Binary alloy on the pyrochlore lattice, with V₁, V₂, V₃ and W

The infinite pyrochlore lattice has sites (0,0,0), (1,1,0), (1,0,1), (0,1,1), repeated with periods (2,2,0), (2,0,2) and (0,2,2), with metric R² = x² + y² + z². Each site has an occupation n = 0 or 1, and H = Σ V nᵢnⱼ + Σ W nᵢnⱼnₖ, counting each pair once, with couplings labelled by symmetry class. A solute atom has n = 1, and a host atom n = 0. W acts on every image of the equilateral triangle (0,0,0), (1,1,0), (1,0,1) (2 per site).

class | R² | example | pairs per site
1 | 2 | (0,0,0) to (1,1,0) | 3
2 | 6 | (0,0,0) to (2,−1,1) | 6
3 | 8 | (0,0,0) to (−2,2,0), no site at its midpoint | 3

Bound the least energy per site E₀ at each concentration θ from 0 to 1, for (V₁, V₂, V₃, W) = (8, 3, −2, 2), (8, −4, 1, −3), (20, 6, −3, −11), (6, −1, 2, −3) and (10, −2, 5, −3).

With spatial averages θ = ⟨n⟩, P = ⟨nᵢnⱼ⟩ and T = ⟨nᵢnⱼnₖ⟩, the energy per site is E = 3V₁P₁ + 6V₂P₂ + 3V₃P₃ + 2WT. An inequality that holds in every state of a small cluster can be averaged over all the cluster's symmetry images. That makes it a linear constraint on these moments in any configuration, periodic or not. Below, a, b, c, … are the values on a cluster's sites, in order, and brackets give the classes of their pairs. Coexisting domains of two structures attain the chord between their points (θ, E). Kanamori's method proves a chord to be E₀ by writing E minus the chord as a sum of nonnegative terms.

For (8, 3, −2, 2), E = 24P₁ + 18P₂ − 6P₃ + 4T. A search of periodic cells suggests these structures, with moments (θ, P₁, P₂, P₃, T):
I: the pure host; (0, 0, 0, 0, 0); E = 0
II: solute atoms only where x − y + z ≡ 2 mod 4 (4-site cell, space group R-3m); (1/4, 0, 0, 1/4, 0); E = −3/2
III: solute atoms only where x ≡ 0 mod 2 (4-site cell, space group Imma); (1/2, 1/6, 1/6, 1/2, 0); E = 4
IV: host atoms only where x + y + z ≡ 0 mod 4 (4-site cell, space group R-3m); (3/4, 1/2, 1/2, 3/4, 1/4); E = 35/2
V: the pure solute; (1, 1, 1, 1, 1); E = 40

On the pair a (0,0,0), b (−2,2,0) [in class 3], L₁ = ⟨b(1−a)⟩ = θ − P₃ ≥ 0.
Chord I–II is exact, as E + 6θ = 6L₁ + 24P₁ + 18P₂ + 4T ≥ 0.
On the right triangle a (2,−2,0), b (0,0,0), c (1,0,1) [bc in class 1; ac in 2; ab in 3], the integer N = a−b+c has ⟨N⟩ = θ and ⟨N²⟩ = 3θ − 2P₁ + 2P₂ − 2P₃, so N(N−1) ≥ 0 gives L₂ = θ − P₁ + P₂ − P₃ ≥ 0.
On the tetrahedron a (−1,−1,0), b (0,0,0), c (1,0,1), d (0,1,1) [ab, bc, bd, cd in 1; ac, ad in 2], N = a+b+c+d has ⟨N⟩ = 4θ and ⟨N²⟩ = 4θ + 8P₁ + 4P₂, so (N−1)(N−2) ≥ 0 gives L₃ = 1 − 4θ + 4P₁ + 2P₂ ≥ 0.
Chord II–III is exact, as E − (22θ − 7) = 2L₁ + 4L₂ + 7L₃ + 4T ≥ 0.
On the sites of L₃, N = a+b+c+d has ⟨N⟩ = 4θ and ⟨N²⟩ = 4θ + 8P₁ + 4P₂, so (N−2)(N−3) ≥ 0 gives L₄ = 3 − 8θ + 4P₁ + 2P₂ ≥ 0.
On the regular tetrahedron a (0,0,0), b (1,1,0), c (1,0,1), d (0,1,1), add these lines, whose means follow the arrows:
  a + b + c + d → 4θ
  −2(ab + ac + ad + bc + bd + cd) → −12P₁
  3(abc + abd + acd + bcd) → 12T
Over 2⁴ states the least sum is 0, so L₅ = θ − 3P₁ + 3T ≥ 0.
Chord III–IV is exact, as E − (54θ − 23) = (10/3)L₁ + (8/3)L₂ + (23/3)L₄ + (4/3)L₅ ≥ 0.
On (0,0,0), (2,−1,1) [in class 2], L₆ = ⟨(1−a)(1−b)⟩ = 1 − 2θ + P₂ ≥ 0.
On (0,0,0), (1,1,0) [in class 1], L₇ = ⟨(1−a)(1−b)⟩ = 1 − 2θ + P₁ ≥ 0.
On (0,0,0), (1,1,0), (1,0,1) [all pairs in class 1; abc in T], ⟨a(1−b)(1−c) + b(1−a)(1−c) + c(1−a)(1−b)⟩ = 3θ − 6P₁ + 3T, so L₈ = θ − 2P₁ + T ≥ 0.
Chord IV–V is exact, as E − (90θ − 50) = 6L₁ + 18L₆ + 32L₇ + 4L₈ ≥ 0.

The formation energies E − 40θ are −23/2 (II), −16 (III) and −25/2 (IV). A linear program at fixed θ also bounds E₀, starting from the range that the one-site moment leaves each term alone (Fréchet's inequalities). The table gives its bound at the θ of II, III and IV as larger clusters are admitted, and the worst gap there, relative to the 11/2 by which III beats a random arrangement with the same θ, which has E = 19/2.

θ | 1/4 | 1/2 | 3/4 | gap
each term alone (Fréchet) | −3/2 | −3 | 35/2 | 127%
plus L on ≤ 3 sites | −3/2 | −3 | 35/2 | 127%
plus L on ≤ 4 sites | −3/2 | 4 | 35/2 | 0

For (8, −4, 1, −3), E = 24P₁ − 24P₂ + 3P₃ − 6T. The candidates are:
I: θ = 0, E = 0
VI: solute atoms only at (0,0,0), (2,3,1), (3,1,2), (1,2,3), with periods (4,0,0), (0,4,0), (0,0,4) (16-site cell, space group P4₁32); (1/4, 0, 1/8, 0, 0); E = −3
VII: solute atoms only where 2x + y ≡ 0, 3 mod 4 (8-site cell, space group P4₁22); (1/2, 1/6, 1/3, 1/6, 0); E = −7/2
V: θ = 1, E = −3

On (0,0,0), (1,1,0), (2,−1,1) [ab in 1; ac, bc in 2], (a+b−c)(a+b−c−1) ≥ 0 gives L₉ = θ + P₁ − 2P₂ ≥ 0.
On the sites of L₈, ⟨ab(1−c) + ac(1−b) + bc(1−a)⟩ = 3P₁ − 3T, so L₁₀ = P₁ − T ≥ 0.
Chord I–VI is exact, as E + 12θ = 12L₉ + 6L₁₀ + 6P₁ + 3P₃ ≥ 0.
On (2,2,0), (0,1,1), (2,0,2) [ab, bc in 2; ac in 3], (a−b+c)(a−b+c−1) ≥ 0 gives L₁₁ = θ − 2P₂ + P₃ ≥ 0.
On the sites of L₅, add:
  −4(a + b + c + d) → −16θ
  4(ab + ac + ad + bc + bd + cd) → 24P₁
  −3(abc + abd + acd + bcd) → −12T
Over 2⁴ states the least sum is −4, so L₁₂ = 1 − 4θ + 6P₁ − 3T ≥ 0.
Chord VI–VII is exact, as E − (−2θ − 5/2) = 9L₉ + 3L₁₁ + (5/2)L₁₂ + (3/2)T ≥ 0.
On the sites of L₈, L₁₃ = ⟨(1−a)(1−b)(1−c)⟩ = 1 − 3θ + 3P₁ − T ≥ 0.
Chord VII–V is exact, as E − (θ − 4) = 9L₉ + 3L₁₁ + L₁₂ + 3L₁₃ ≥ 0.
The formation energies E + 3θ are −9/4 (VI) and −2 (VII). At θ = 1/2 the linear program's bound, with Fréchet's inequalities always kept, drops from −7/2 to −13/2 without L₉, −4 without L₁₁ and −15/4 without L₁₂. No other single L matters there.

For (20, 6, −3, −11), E = 60P₁ + 36P₂ − 9P₃ − 22T. The candidates are:
I: θ = 0, E = 0
II: θ = 1/4, E = −9/4
III: θ = 1/2, E = 23/2
VIII: host atoms only where z ≡ 0 mod 3 (12-site cell, space group I4₁/amd); (2/3, 4/9, 1/3, 4/9, 1/3); E = 82/3
IV: θ = 3/4, E = 143/4
V: θ = 1, E = 65

Chord I–II is exact, as E + 9θ = 9L₁ + 22L₁₀ + 38P₁ + 36P₂ ≥ 0.
On the tetrahedron a (−1,−1,0), b (0,0,0), c (1,0,1), d (0,1,1) [ab, bc, bd, cd in 1; ac, ad in 2; bcd in T], L₁₄ = ⟨abd + abc + acd(1−b) + (1−a)(1−b)(1−c)(1−d)⟩ = 1 − 4θ + 4P₁ + 2P₂ − T ≥ 0.
On a (1,1,0), b (2,2,0), c (1,0,1), d (3,2,1), e (2,0,2) [ab, ac, bd, ce in 1; ad, ae, bc, de in 2; be, cd in 3], N = a−b−c+d+e has ⟨N⟩ = θ and ⟨N²⟩ = 5θ − 8P₁ + 8P₂ − 4P₃, so N(N−1) ≥ 0 gives L₁₅ = θ − 2P₁ + 2P₂ − P₃ ≥ 0.
Chord II–III is exact, as E − (55θ − 16) = 8L₃ + 7L₁₂ + L₁₄ + 9L₁₅ ≥ 0.
On a (2,2,0), b (1,0,1), c (0,1,1), d (3,1,2), e (1,3,2), add:
  −(d + e) − 4(a + b + c) → −14θ
  2bc → 2P₁
  2(ab + ac + bd + ce) + ad + ae → 10P₂
  −2de → −2P₃
Over 2⁵ states the least sum is −6, so L₁₆ = 3 − 7θ + P₁ + 5P₂ − P₃ ≥ 0.
Chord III–VIII is exact, as E − (95θ − 36) = 2L₁₂ + 16L₁₃ + 3L₁₅ + 6L₁₆ ≥ 0.
Chord VIII–IV is exact, as E − (101θ − 40) = 6L₆ + 22L₁₃ + 5L₁₅ + 4L₁₆ ≥ 0.
Chord IV–V is exact, as E − (117θ − 52) = 6L₁ + 30L₆ + 22L₁₃ + 3L₁₅ ≥ 0.
The formation energies E − 65θ are −37/2 (II), −21 (III), −16 (VIII) and −13 (IV).

For (6, −1, 2, −3), E = 18P₁ − 6P₂ + 6P₃ − 6T. The candidates are:
I: θ = 0, E = 0
VI: θ = 1/4, E = −3/4
VII: θ = 1/2, E = 2
IX: host atoms only at (0,0,0), (2,3,1), (3,1,2), (1,2,3), with periods (4,0,0), (0,4,0), (0,0,4) (16-site cell, space group P4₁32); (3/4, 1/2, 5/8, 1/2, 1/4); E = 27/4
V: θ = 1, E = 12

Chord I–VI is exact, as E + 3θ = 3L₉ + 6L₁₀ + 9P₁ + 6P₃ ≥ 0.
On a (1,1,0), b (2,2,0), c (1,0,1), d (0,1,1), e (2,0,2), f (0,2,2), add:
  a + c + d → 3θ
  −(ab + ce + df) → −3P₁
  −(ae + af + bc + bd + cf + de) → −6P₂
  2(be + bf + ef) → 6P₃
  acd → T
Over 2⁶ states the least sum is 0, so L₁₇ = 3θ − 3P₁ − 6P₂ + 6P₃ + T ≥ 0.
Chord VI–VII is exact, as E − (11θ − 7/2) = (7/2)L₁₂ + L₁₇ + (7/2)T ≥ 0.
On the sites of L₁₇, add:
  a + c + d − (b + e + f) → 0
  ac + ad + cd − (ab + ce + df) → 0, in class 1
  −(ae + af + bc + bd + cf + de) → −6P₂
  2(be + bf + ef) → 6P₃
  −acd → −T
Over 2⁶ states the least sum is −1, so L₁₈ = 1 − 6P₂ + 6P₃ − T ≥ 0.
Chord VII–IX is exact, as E − (19θ − 15/2) = (1/2)L₅ + (13/2)L₁₃ + L₁₈ ≥ 0.
Chord IX–V is exact, as E − (21θ − 9) = 3L₇ + 5L₁₃ + L₁₈ ≥ 0.
The formation energies E − 12θ are −15/4 (VI), −4 (VII) and −9/4 (IX).

For (10, −2, 5, −3), E = 30P₁ − 12P₂ + 15P₃ − 6T. The candidates are:
I: θ = 0, E = 0
VI: θ = 1/4, E = −3/2
X: solute atoms only at (0,0,0), (−3,1,0), (5,1,0), (2,2,0), (0,−3,1), (0,1,1), (3,2,1), (0,5,1), (1,3,2), (−1,0,3), (3,0,3), (0,0,4), with periods (2,2,4), (−2,4,2), (4,4,−4) (36-site cell, space group P3₂12); (1/3, 1/18, 5/36, 0, 0); E = 0
VII: θ = 1/2, E = 7/2
XI: host atoms only at (0,0,0), (−3,1,0), (5,1,0), (2,2,0), (0,−3,1), (0,1,1), (3,2,1), (0,5,1), (1,3,2), (−1,0,3), (3,0,3), (0,0,4), with periods (2,2,4), (−2,4,2), (4,4,−4) (36-site cell, space group P3₂12); (2/3, 7/18, 17/36, 1/3, 1/6); E = 10
IX: θ = 3/4, E = 27/2
V: θ = 1, E = 27

Chord I–VI is exact, as E + 6θ = 6L₉ + 6L₁₀ + 18P₁ + 15P₃ ≥ 0.
Chord VI–X is exact, as E − (18θ − 6) = 6L₁₂ + 2L₁₇ + 3P₃ + 10T ≥ 0.
On (0,0,0), (−2,2,0), (−2,0,2) [all pairs in class 3], (a+b+c−1)(a+b+c−2) ≥ 0 gives L₁₉ = 1 − 3θ + 3P₃ ≥ 0.
Chord X–VII is exact, as E − (21θ − 7) = 6L₁₂ + 2L₁₇ + L₁₉ + 10T ≥ 0.
Chord VII–XI is exact, as E − (39θ − 16) = 3L₅ + 13L₁₃ + 2L₁₈ + L₁₉ ≥ 0.
On the sites of L₁, L₂₀ = ⟨(1−a)(1−b)⟩ = 1 − 2θ + P₃ ≥ 0.
Chord XI–IX is exact, as E − (42θ − 18) = 3L₅ + 13L₁₃ + 2L₁₈ + 3L₂₀ ≥ 0.
Chord IX–V is exact, as E − (54θ − 27) = 18L₇ + 4L₁₃ + 2L₁₈ + 3L₂₀ ≥ 0.
The formation energies E − 27θ are −33/4 (VI), −9 (X), −10 (VII), −8 (XI) and −27/4 (IX). At θ = 1/2 the linear program's bound drops from 7/2 to 3 without L₁₉. No other single L matters there.

The searches whose results were kept took 2 s.